Is there a gap in a qutrit chain with the moves 01 ↔ 10 and 12 ↔ 21?

Each site of an infinite chain has the states |0⟩, |1⟩, |2⟩, and H = Σhᵢ, where hᵢ acts on 2 consecutive sites as 2P₁ + 3P₂ + P₃, with orthogonal projectors on
P₁: 3|01⟩ − 2|10⟩
P₂: |12⟩ − 2|21⟩
P₃: the span of |11⟩, |22⟩
Bound Δ, the infimum of the positive spectrum over all finite defects and domain walls between zero-energy states.

All bounds are rounded outwards (lower ones down, upper ones up). The percentage after “at least” comes from the printed bounds, and is rounded down.

The moves conserve the counts N(1) and N(2). Up to period 3, the repeating patterns on which no term acts are 0, 02 and 002.

Upper bounds. H maps a finite defect in such patterns only to other shapes and positions of it, and any positive level among these is at least Δ (z is the Bloch phase per step, tried at ±1). A search of hundreds of defects for low levels gave these examples:
- …0202 1 0202… and …2020 1 2020… form a closed class, which travels in steps of 2. On it 65H = [[196,−78−60z⁻¹], [−78−60z,129]]. At z = 1 the lowest level is (325 − √80665)/130 ≤ 0.3153.
- …000 1 000… only hops, in steps of 1. On it 13H = 26 − 12z − 12z⁻¹. At z = 1 this is 2/13.

On 3 sites, h₁+h₂ splits the strings on which it acts into connected classes:
001 010 100: [[18,−12,0], [−12,26,−12], [0,−12,8]]/13, eigenvalues 0, 14/13, 38/13
011 101 110: [[31,−12,0], [−12,26,−12], [0,−12,21]]/13, characteristic polynomial (x − 2)(169x² − 676x + 363), eigenvalues (26 − √313)/13, 2, (26 + √313)/13
012 021 102: [[129,−78,−60], [−78,156,0], [−60,0,40]]/65, characteristic polynomial x(65x² − 325x + 336), eigenvalues 0, 1.46, 3.54
022 (and 1 more with this spectrum): 1
111 (and 1 more with this spectrum): 2
112 121 211 (and 1 more with this spectrum): [[8,−6,0], [−6,15,−6], [0,−6,17]]/5, characteristic polynomial 25x³ − 200x² + 439x − 228, eigenvalues 0.754, 2.61, 4.64
120 201 210: [[39,0,−78], [0,90,−60], [−78,−60,196]]/65, characteristic polynomial x(65x² − 325x + 294), eigenvalues 0, 1.19, 3.81

Lower bounds. Let εₘ be the least nonzero level of m consecutive terms with open ends. Terms more than 1 apart commute, so their products are ≥ 0, and ‖h‖ ≤ 3. Squaring the block and adding its translates, as Knabe did, then gives Δ ≥ (mεₘ − 3)/(m − 1), which no length below makes positive. Gosset and Mozgunov's weights j(m + 1 − j) on the terms give (ε₇ − 1/4) at m = 7. A semidefinite program also finds a γ for which H² − γH splits into positive m-term pieces and positive distant products, so Δ ≥ γ.
m | largest matrix | εₘ ≥ | in the class of | Gosset–Mozgunov | unknowns in the program | γ | seconds
2 | 3 | 0.6390 | 011 | none | 4 | 0.153846 | 0.04
3 | 6 | 0.4702 | 0011 | none | – | not run | 0.01
4 | 10 | 0.3772 | 00011 | none | – | not run | 0.03
5 | 20 | 0.3202 | 000011 | none | – | not run | 0.06
6 | 35 | 0.2827 | 0000011 | none | – | not run | 0.2
7 | 70 | 0.2566 | 00000011 | 0.0066 | – | not run | 0.5

A short certificate, checked exactly, is M = {h₁,h₂} + ΣᵢΣ_P aᵢ(P) g(P) Pᵢ ≥ 0, where h = Σg(P) P:
projector | g | a₁, a₂ | g − Σa
P₁ | 2 | 12/13, 12/13 | 2/13
P₂ | 3 | 5/3, 46/39 | 2/13
P₃ | 1 | 5/9, 34/117 | 2/13
The anticommutators have total weight 1 at distance 1, as in H², and farther terms commute and have products ≥ 0. So the translates of M add up to at most H² − (2/13)H, and Δ ≥ 2/13. On each class of connected states on which a term acts, M is
001 010 100: [[216,−360,144], [−360,600,−240], [144,−240,96]]/169, eigenvalues 0 (×2), 912/169
011 101 110: [[6598,−4644,1296], [−4644,5400,−3564], [1296,−3564,3581]]/1521, eigenvalues 0.00588, 2.32, 7.92
012 021 102: [[3082,−2600,−1188], [−2600,2392,936], [−1188,936,480]]/845, eigenvalues 0, 0.195, 6.85
022: 34/117
111 (and 1 more with this spectrum): 37/13
112 121 211: eigenvalues 0.0527, 3.27, 14.9
120 201 210: [[845,936,−2314], [936,1080,−2592], [−2314,−2592,6356]]/845, characteristic polynomial x(4225x² − 41405x + 1176), eigenvalues 0, 0.0285, 9.77
122 212 221: eigenvalues 0.0000484, 3.69, 14.6
220: 5/9

The certificate meets the last defect's level, so Δ = 2/13 exactly. The level ε₇ exceeds Δ by at least 66%.